Confining the equilibrium size of ¹Σ⁺ in two electrons on charges 1, 1/2 and 3/4 (line)

Two electrons move in the continuum around fixed point charges: X(1), X(2) and X(3) lie on a line in that order, with spacing R. In atomic units Ĥ = h₁ + h₂ + 1/r₁₂ + C/R, with h = −∇²/2 − 1/r_X(1) − (1/2)/r_X(2) − (3/4)/r_X(3). Here C/R is the centres' exact repulsion, so C is (3/8)/1 + (1/2)/1 + (3/4)/2 = 1.25. The point group is C∞v, of whose rotations about the z axis only multiples of 45° are used to sort the states. E(R) is the lowest level in ¹Σ⁺ (totally symmetric). Where is its minimum, with the shape held fixed?

Bounds are rounded outwards (lower ones down, upper ones up), and each chord's constant term comes from its rounded slope. Gaps and percentages come from the printed numbers, and the gaps are rounded up.

At each size, h is replaced by certified lower bounds on its levels, and 1/r₁₂ by the smaller (Q r₁₂ Q)⁻¹ on a set Q of orbital pairs. That is Bazley's lower bound on E, and it also gives a ρ below the next level. A normalized ψ of K correlated Gaussians gives the upper bound λ, with residual r = (Ĥ − λ)ψ. For a shift c that makes Ĥ + c positive, (Ĥ − E)(Ĥ − ρ)/(Ĥ + c) ≥ 0. This weighted form of Temple's inequality puts E within the gap μ(ρ + c)/(ρ − λ) of λ, for a certified μ ≥ ⟨r|(Ĥ + c)⁻¹|r⟩, rounded up far enough to cover the rounding of λ. An uncertified scan with a small basis locates the well and guides the choice of sizes. At R = 1.4, where ρ = −0.575 and c = 3.048:

K | λ | weighted gap
8 | −0.920 | 0.0222·2.473/0.345 ≤ 0.160
16 | −0.9283 | 0.00615·2.473/0.3533 ≤ 0.0431
32 | −0.93088 | 0.00116·2.473/0.35588 ≤ 0.00807
64 | −0.931303 | 0.000141·2.473/0.356303 ≤ 0.000979
128 | −0.9313494 | 1.31×10⁻⁵·2.473/0.3563494 ≤ 0.0000910
256 | −0.93135359 | 1.33×10⁻⁶·2.473/0.35635359 ≤ 0.00000923

The well's lowest upper bound is U = −0.93135359, at R = 1.4. Other sizes, each with its own c, can do with fewer Gaussians where they lie well above that:

R | Bazley | ρ | K | λ | weighted gap | best lower bound L | seconds
0.4 | 0.0978 | 0.915 | 8 | 0.142 | 0.0194·5.19/0.773 ≤ 0.131 | 0.0978 | 5.4
0.85 | −0.8505 | −0.276 | 32 | −0.82553 | 0.000833·3.154/0.54953 ≤ 0.00479 | −0.83032 | 7.0
1.2 | −0.9439 | −0.510 | 64 | −0.923473 | 0.000126·2.609/0.413473 ≤ 0.000796 | −0.924269 | 9.2
1.33 | −0.9463 | −0.555 | 128 | −0.9305553 | 1.17×10⁻⁵·2.506/0.3755553 ≤ 0.0000781 | −0.9306334 | 16
1.375 | −0.9468 | −0.568 | 256 | −0.93126009 | 1.22×10⁻⁶·2.483/0.36326009 ≤ 0.00000834 | −0.93126843 | 35
1.39 | −0.9461 | −0.572 | 256 | −0.93133966 | 1.21×10⁻⁶·2.469/0.35933966 ≤ 0.00000832 | −0.93134798 | 32
1.4 | −0.9459 | −0.575 | 256 | −0.93135359 | 1.33×10⁻⁶·2.473/0.35635359 ≤ 0.00000923 | −0.93136282 | 32
1.41 | −0.9458 | −0.578 | 256 | −0.93133771 | 1.28×10⁻⁶·2.456/0.35333771 ≤ 0.00000890 | −0.93134661 | 40
1.427 | −0.9456 | −0.583 | 256 | −0.93124529 | 1.32×10⁻⁶·2.442/0.34824529 ≤ 0.00000926 | −0.93125455 | 36
1.48 | −0.9441 | −0.595 | 128 | −0.9304765 | 1.27×10⁻⁵·2.421/0.3354765 ≤ 0.0000917 | −0.9305682 | 16
1.65 | −0.9375 | −0.631 | 128 | −0.924438 | 1.37×10⁻⁵·2.352/0.293438 ≤ 0.000110 | −0.924548 | 15
2.15 | −0.9021 | −0.686 | 64 | −0.89463 | 0.000194·2.003/0.20863 ≤ 0.00187 | −0.89650 | 8.7
3.5 | −0.8381 | −0.714 | 8 | −0.827 | 0.0112·2.289/0.113 ≤ 0.227 | −0.8381 | 5.7
6.5 | −0.8041 | −0.685 | 8 | −0.7991 | 0.00505·2.423/0.1141 ≤ 0.1073 | −0.8041 | 6.2

Scaling lengths by R turns R²Ĥ into a kinetic energy plus R times a fixed potential, so R²E is concave and lies above its chords. Between sizes a and b, R²(E − U) is therefore at least its own chord less |U|(R − a)(b − R). Give each size with L > U the reach w = R√((L − U)/|U|), rounded down. By Cauchy–Schwarz, E stays above U between two sizes whose reaches add up to more than the step between them:

R | L − U | w | w + next w, against the step
0.4 | 1.02915359 | 0.42 | 0.699 > 0.45
0.85 | 0.10103359 | 0.279 | 0.383 > 0.35
1.2 | 0.00708459 | 0.104 | 0.1409 > 0.13
1.33 | 0.00072019 | 0.0369 | 0.05 > 0.045
1.375 | 0.00008516 | 0.0131 | 0.01651 > 0.015
1.39 | 0.00000561 | 0.00341 | —
1.4 | −0.00000923 | no reach | —
1.41 | 0.00000698 | 0.00386 | 0.01856 > 0.017
1.427 | 0.00009904 | 0.0147 | 0.0576 > 0.053
1.48 | 0.00078539 | 0.0429 | 0.1839 > 0.17
1.65 | 0.00680559 | 0.141 | 0.556 > 0.5
2.15 | 0.03485359 | 0.415 | 1.515 > 1.35
3.5 | 0.09325359 | 1.1 | 3.5 > 3
6.5 | 0.12725359 | 2.4 | —

For small R, uniting the centres and dropping the electrons' repulsion (1s², charge 9/4) gives E ≥ −5.0625 + 1.25/R, which is at least −0.90 up to R = 0.3. Its reach there is 0.055, and 0.475 > 0.1 joins it to R = 0.4. Over R ≤ 6.5, then, E is lowest between R = 1.39 and 1.41 (±0.71%), which proves a local minimum. The chords there, rounded down to R²E ≥ 1.81644618 − 2.60136951R and 1.83399842 − 2.61390682R, keep E above −0.9313686 and −0.9313679, so that minimum is in [−0.9313686, −0.93135359]. Reaching R = 6.5 from there costs at least 0.12725359. The minimum is between 0.15010359 and 0.1501186 below separated centres with one 1s electron on a charge 1 and one 1s electron on a charge 3/4 (−1/2 − 9/32 = −0.78125), a depth known to ±0.0050%. Other ways of breaking up, or of changing shape, may lie lower. Bazley's bounds alone first exceed U at R = 0.85 and 2.15, going outwards.